Do the charges −1, −1 and 1.05 bind at masses 1, 2/3 and 0.1?

In the 3D continuum (ħ = 1), three particles with masses 1, 2/3 and 0.1 and charges −1, −1 and 1.05 have
H = p₁²/2 + 3p₂²/4 + 5p₃² + 1/r₁₂ − 1.05/r₁₃ − 1.05/r₂₃.
E is the bottom of the spectrum at zero total momentum.

Final and intermediate bounds are rounded outwards (lower ones down, upper ones up), with their coefficients rounded in the safe direction. Percentages come from the printed numbers.

1. The threshold. The atom 13 has reduced mass 1/11 and energy −441/8800 and the atom 23 has reduced mass 2/23 and energy −441/9200, so binding means E < −441/8800 ≈ −0.050114. Far away, particle 2 feels −1/(20r), which guarantees some binding but not how much.

2. One exponential. Any state's mean energy bounds E from above. Put r₁₂ = x + y, r₁₃ = x + z, r₂₃ = y + z, with volume r₁₂r₁₃r₂₃ dx dy dz. For the weight exp(−αx − βy − γz), let Π = αβγ. In units of 1/Π³, the overlap (the integral of 1) is 2(α + β + γ)(αβ + αγ + βγ) − 4Π, and the integral of 1/r₁₂ is 2α²β² + (α + β + γ)Π. By parts, ψ = e^(−F) has ⟨p²⟩ = ⟨∇²F⟩/2. Between two exponentials with exponents a, b and a′, b′ at a particle, its p² gives (a + b)(a′ + b′) − (ab′ + a′b)(1 − cos θ), with θ the angle there, and the integral of 1 − cos θ₁ is 4α²(β + γ). Take ψ = exp(−r₁₂/2 − 6r₁₃ − r₂₃/2).
ψ² has (α, β, γ) = (13, 2, 13), Π = 338 and overlap 2·28·221 − 4·338 = 11024. 1/r₁₂ gives 2·26² + 9464 = 10816, 1/r₁₃ gives 2·169² + 9464 = 66586 and 1/r₂₃ gives 2·26² + 9464 = 10816.
Then p₁² gives (1/2)·10816 + 6·66586 = 404924, p₂² gives (1/2)·10816 + (1/2)·10816 = 10816 and p₃² gives 6·66586 + (1/2)·10816 = 404924. The kinetic energy is (1/2)·404924 + (3/4)·10816 + 5·404924 = 2235194 and the net attraction is −10816 + 1.05·66586 + 1.05·10816 = 70456.1.
Multiplying the exponents by λ gives ⟨H⟩ ≤ 202.758λ² − 6.39115λ. At λ ≈ 0.01576, E ≤ −6.39115²/(4·202.758) ≤ −0.050363. That is 0.50% below −441/8800.

3. Two exponentials. Take ψ = φ + 0.8χ, with φ = exp(−3r₁₃ − 7r₂₃) and χ = exp(−r₁₂ − 7r₁₃ − r₂₃).
φ² has (α, β, γ) = (6, 14, 20), Π = 1680 and overlap 2·40·484 − 4·1680 = 32000. 1/r₁₂ gives 2·84² + 67200 = 81312, 1/r₁₃ gives 2·120² + 67200 = 96000 and 1/r₂₃ gives 2·280² + 67200 = 224000.
Then p₁² gives 3·96000 = 288000, p₂² gives 7·224000 = 1568000 and p₃² gives 3·96000 + 7·224000 = 1856000. The kinetic energy is (1/2)·288000 + (3/4)·1568000 + 5·1856000 = 10600000 and the net attraction is −81312 + 1.05·96000 + 1.05·224000 = 254688.
φχ has (α, β, γ) = (11, 9, 18), Π = 1782 and overlap 2·38·459 − 4·1782 = 27756. 1/r₁₂ gives 2·99² + 67716 = 87318, 1/r₁₃ gives 2·198² + 67716 = 146124 and 1/r₂₃ gives 2·162² + 67716 = 120204. The three 1 − cos θ give 13068, 9396 and 25920.
Then p₁² gives 24·27756 − 3·13068 = 626940, p₂² gives 14·27756 − 7·9396 = 322812 and p₃² gives 80·27756 − 52·25920 = 872640. The kinetic energy is (1/2)·626940 + (3/4)·322812 + 5·872640 = 4918779 and the net attraction is −87318 + 1.05·146124 + 1.05·120204 = 192326.4.
χ² has (α, β, γ) = (16, 4, 16), Π = 1024 and overlap 2·36·384 − 4·1024 = 23552. 1/r₁₂ gives 2·64² + 36864 = 45056, 1/r₁₃ gives 2·256² + 36864 = 167936 and 1/r₂₃ gives 2·64² + 36864 = 45056.
Then p₁² gives 45056 + 7·167936 = 1220608, p₂² gives 45056 + 45056 = 90112 and p₃² gives 7·167936 + 45056 = 1220608. The kinetic energy is (1/2)·1220608 + (3/4)·90112 + 5·1220608 = 6780928 and the net attraction is −45056 + 1.05·167936 + 1.05·45056 = 178585.6.
Relative to φ², the other two have the weights 1.6·(280/297)³ ≈ 1.3406788 and 0.64·(105/64)³ ≈ 2.8262329. The sums are about 135775.3 for the norm, 36358980 for the kinetic energy and 1017260 for the attraction.
Multiplying the exponents by λ gives ⟨H⟩ ≤ 267.788λ² − 7.49223λ. At λ ≈ 0.01399, E ≤ −7.49223²/(4·267.788) ≤ −0.052404.

Result: E ≤ −0.052404. The system is bound by at least 0.052404 − 441/8800 ≥ 0.002290, or about 4.6% of the atom's binding energy. A large basis gives −0.055693 (uncertified), so the proof finds about 41% of the binding.
Step 3's state has ⟨1/r₁₂⟩ ≤ 0.0336, ⟨1/r₁₃⟩ ≈ 0.0790 and ⟨1/r₂₃⟩ ≈ 0.0528. So it stays below −441/8800 while the coefficient of 1/r₁₂ is under 1 + 0.002290/0.0336 ≥ 1.068.

Second case. Three particles with masses 1, 2/3 and 0.1 and charges −1, −1.05 and 1.05 have
H = p₁²/2 + 3p₂²/4 + 5p₃² + 1.05/r₁₂ − 1.05/r₁₃ − 1.1025/r₂₃.

1. The threshold. The atom 13 has reduced mass 1/11 and energy −441/8800 and the atom 23 has reduced mass 2/23 and energy −194481/3680000, so binding means E < −194481/3680000 ≈ −0.052848.

2. One exponential. Take ψ = exp(−r₁₂/2 − 13r₂₃/2).
ψ² has (α, β, γ) = (1, 14, 13), Π = 182 and overlap 2·28·209 − 4·182 = 10976. 1/r₁₂ gives 2·14² + 5096 = 5488, 1/r₁₃ gives 2·13² + 5096 = 5434 and 1/r₂₃ gives 2·182² + 5096 = 71344.
Then p₁² gives (1/2)·5488 = 2744, p₂² gives (1/2)·5488 + (13/2)·71344 = 466480 and p₃² gives (13/2)·71344 = 463736. The kinetic energy is (1/2)·2744 + (3/4)·466480 + 5·463736 = 2669912 and the net attraction is −1.05·5488 + 1.05·5434 + 1.1025·71344 = 78600.06.
Multiplying the exponents by λ gives ⟨H⟩ ≤ 243.25λ² − 7.16108λ. At λ ≈ 0.01472, E ≤ −7.16108²/(4·243.25) ≤ −0.052704. That is 0.27% above −194481/3680000.

3. Two exponentials. Take ψ = φ + 0.8χ, with φ = exp(−8r₁₃ − 3r₂₃) and χ = exp(−r₁₂ − r₁₃ − 8r₂₃).
φ² has (α, β, γ) = (16, 6, 22), Π = 2112 and overlap 2·44·580 − 4·2112 = 42592. 1/r₁₂ gives 2·96² + 92928 = 111360, 1/r₁₃ gives 2·352² + 92928 = 340736 and 1/r₂₃ gives 2·132² + 92928 = 127776.
Then p₁² gives 8·340736 = 2725888, p₂² gives 3·127776 = 383328 and p₃² gives 8·340736 + 3·127776 = 3109216. The kinetic energy is (1/2)·2725888 + (3/4)·383328 + 5·3109216 = 17196520 and the net attraction is −1.05·111360 + 1.05·340736 + 1.1025·127776 = 381717.84.
φχ has (α, β, γ) = (10, 12, 20), Π = 2400 and overlap 2·42·560 − 4·2400 = 37440. 1/r₁₂ gives 2·120² + 100800 = 129600, 1/r₁₃ gives 2·200² + 100800 = 180800 and 1/r₂₃ gives 2·240² + 100800 = 216000. The three 1 − cos θ give 12800, 17280 and 35200.
Then p₁² gives 16·37440 − 8·12800 = 496640, p₂² gives 27·37440 − 3·17280 = 959040 and p₃² gives 99·37440 − 67·35200 = 1348160. The kinetic energy is (1/2)·496640 + (3/4)·959040 + 5·1348160 = 7708400 and the net attraction is −1.05·129600 + 1.05·180800 + 1.1025·216000 = 291900.
χ² has (α, β, γ) = (4, 18, 18), Π = 1296 and overlap 2·40·468 − 4·1296 = 32256. 1/r₁₂ gives 2·72² + 51840 = 62208, 1/r₁₃ gives 2·72² + 51840 = 62208 and 1/r₂₃ gives 2·324² + 51840 = 261792.
Then p₁² gives 62208 + 62208 = 124416, p₂² gives 62208 + 8·261792 = 2156544 and p₃² gives 62208 + 8·261792 = 2156544. The kinetic energy is (1/2)·124416 + (3/4)·2156544 + 5·2156544 = 12462336 and the net attraction is −1.05·62208 + 1.05·62208 + 1.1025·261792 = 288625.68.
Relative to φ², the other two have the weights 1.6·(22/25)³ = 1.0903552 and 0.64·(44/27)³ ≈ 2.7697892. The sums are about 172757.2 for the norm, 60119460 for the kinetic energy and 1499425 for the attraction.
Multiplying the exponents by λ gives ⟨H⟩ ≤ 348.000λ² − 8.67937λ. At λ ≈ 0.01247, E ≤ −8.67937²/(4·348.000) ≤ −0.054117.

Result: E ≤ −0.054117. The system is bound by at least 0.054117 − 194481/3680000 ≥ 0.001268, or about 2.4% of the atom's binding energy, which step 2's state missed. A large basis gives −0.057438 (uncertified), so the proof finds about 28% of the binding.
Step 3's state has ⟨1/r₁₂⟩ ≤ 0.0307, ⟨1/r₁₃⟩ ≈ 0.0513 and ⟨1/r₂₃⟩ ≈ 0.0786. So it stays below −194481/3680000 while the coefficient of 1/r₁₂ is under 1.05 + 0.001268/0.0307 ≥ 1.091.